Replacing the long-range repulsion in a 10-dot piece of the triangular lattice by a short-range lower bound

The dots, with one orbital each, lie on a triangular grid:

   1
 2   3   4   5
   6   7   8   9
            10

The 17 nearest-neighbour bonds are 1–2–3–4–5, 6–7–8–9–10, 1–3, 2–6, 3–6, 3–7, 4–7, 4–8, 5–8, 5–9 and 8–10. The Hamiltonian is H = −t Σ hᵢⱼ + U Σ nᵢ↑nᵢ↓ + Σ Vᵢⱼnᵢnⱼ, where hᵢⱼ = Σσ (c†ᵢσ cⱼσ + h.c.) hops along a bond. Here t = 1 and U = 8, so energies are in units of t. The last sum has each pair of dots once. At r spacings apart, Vᵢⱼ is 4/r rounded to 0.01.

E₀ is the lowest energy of this finite extended Hubbard model with four electrons. How much of the repulsion can a short-range model keep, while staying below it as an operator?

Bounds are rounded outwards (lower ones down, upper ones up), and the uniform repulsion W is rounded down. Errors come from the printed numbers.

Up to one-body terms the repulsion is ½Σᵢⱼ Vᵢⱼnᵢnⱼ, with Vᵢᵢ = U. Its rows for inequivalent dots are:
dot 1: 8.00, 4.00, 4.00, 2.31, 1.51, 2.31, 2.00, 1.51, 1.15, 1.11
dot 2: 4.00, 8.00, 4.00, 2.00, 1.33, 4.00, 2.31, 1.51, 1.11, 1.15
dot 3: 4.00, 4.00, 8.00, 4.00, 2.00, 4.00, 4.00, 2.31, 1.51, 1.51
dot 4: 2.31, 2.00, 4.00, 8.00, 4.00, 2.31, 4.00, 4.00, 2.31, 2.00
dot 5: 1.51, 1.33, 2.00, 4.00, 8.00, 1.51, 2.31, 4.00, 4.00, 2.31

Put xᵢ = nᵢ − ρᵢ, with ρ = (0.49, 0.5, 0.38, 0.2, 0.43, 0.43, 0.2, 0.38, 0.5, 0.49) rounded from the symmetry-averaged density of H's numerical ground state, so that Σxᵢ = 0; all eigenvalues below are on such neutral vectors. If V − W is positive semidefinite on them, dropping ½x·(V − W)x can only lower the energy. This is Onsager's argument, and it leaves the repulsion W and a one-body potential. The simpler model's ground state, tried in the full H, also gives an upper bound. A uniform on-site W can be as large as V's least eigenvalue, 2.623, whose charge pattern is (0.17, −0.20, −0.25, 0.44, −0.42, 0.42, −0.44, 0.25, 0.20, −0.17). With W = 2.62, the dropped term's mean in H's numerical ground state is spread over V's eigenvectors as follows.

eigenvalue v | ⟨x²⟩ along it | ½(v − 2.62)⟨x²⟩
2.623 | 0.3482 | 0.001
2.624 | 0.3182 | 0.001
3.184 | 0.4466 | 0.126
3.593 | 0.3356 | 0.163
3.719 | 0.3567 | 0.196
5.085 | 0.3152 | 0.388
6.696 | 0.2416 | 0.492
7.439 | 0.1933 | 0.466
13.329 | 0.0459 | 0.246

A small semidefinite program then chooses, for each of two ranges, a W that is positive semidefinite on neutral vectors and makes that mean nearly least, and V − W ⪰ 0 is checked exactly after rounding. The table has one entry of each symmetry class where some W isn't 0.

dot or pair | V | W on-site | W up to one bond
1 | 8.00 | 3.39 | 6.02
2 | 8.00 | 3.22 | 6.12
3 | 8.00 | 2.70 | 5.13
4 | 8.00 | 2.24 | 4.50
5 | 8.00 | 2.23 | 4.69
1–2 | 4.00 | 0 | 2.21
1–3 | 4.00 | 0 | 1.84
2–3 | 4.00 | 0 | 1.87
2–6 | 4.00 | 0 | 1.52
3–4 | 4.00 | 0 | 1.29
3–6 | 4.00 | 0 | 1.14
3–7 | 4.00 | 0 | 1.27
4–5 | 4.00 | 0 | 0.96
4–7 | 4.00 | 0 | 1.60

Each interacting model's energy is certified by Cholesky factorization in every spin sector, in about 0.5 s. The best determinant found, which breaks spin symmetry with |n↑ − n↓| up to 0.37, gives 3.836, which is 0.816 above the last row's upper bound. Errors are measured from that bound, as shares of this correlation energy.

W | largest eigenvalue of V − W | dropped term's mean in H's state | Σ⟨nᵢ↑nᵢ↓⟩ in the simpler model | E₀ ≥ | E₀ ≤ | lower bound's error
none (Hartree) | 13.33 | 5.486 | 0.40 | −3.270 | 4.272 | 771%
uniform on-site | 10.71 | 2.079 | 0.23 | 0.690 | 3.349 | 286%
on-site | 10.41 | 1.826 | 0.22 | 0.922 | 3.402 | 257%
up to one bond | 3.65 | 0.372 | 0.17 | 2.628 | 3.040 | 48%
all of V | 0.00 | 0.000 | 0.16 | 3.019 | 3.020 | –

Cutting V off in the fluctuations x, while keeping the one-body potential, isn't safe. Taking U alone or U and the bonds' Vᵢⱼ as W leaves least eigenvalues of −5.38 and −5.55 in V − W, and gives energies of about 7.609 and 3.075, both above E₀.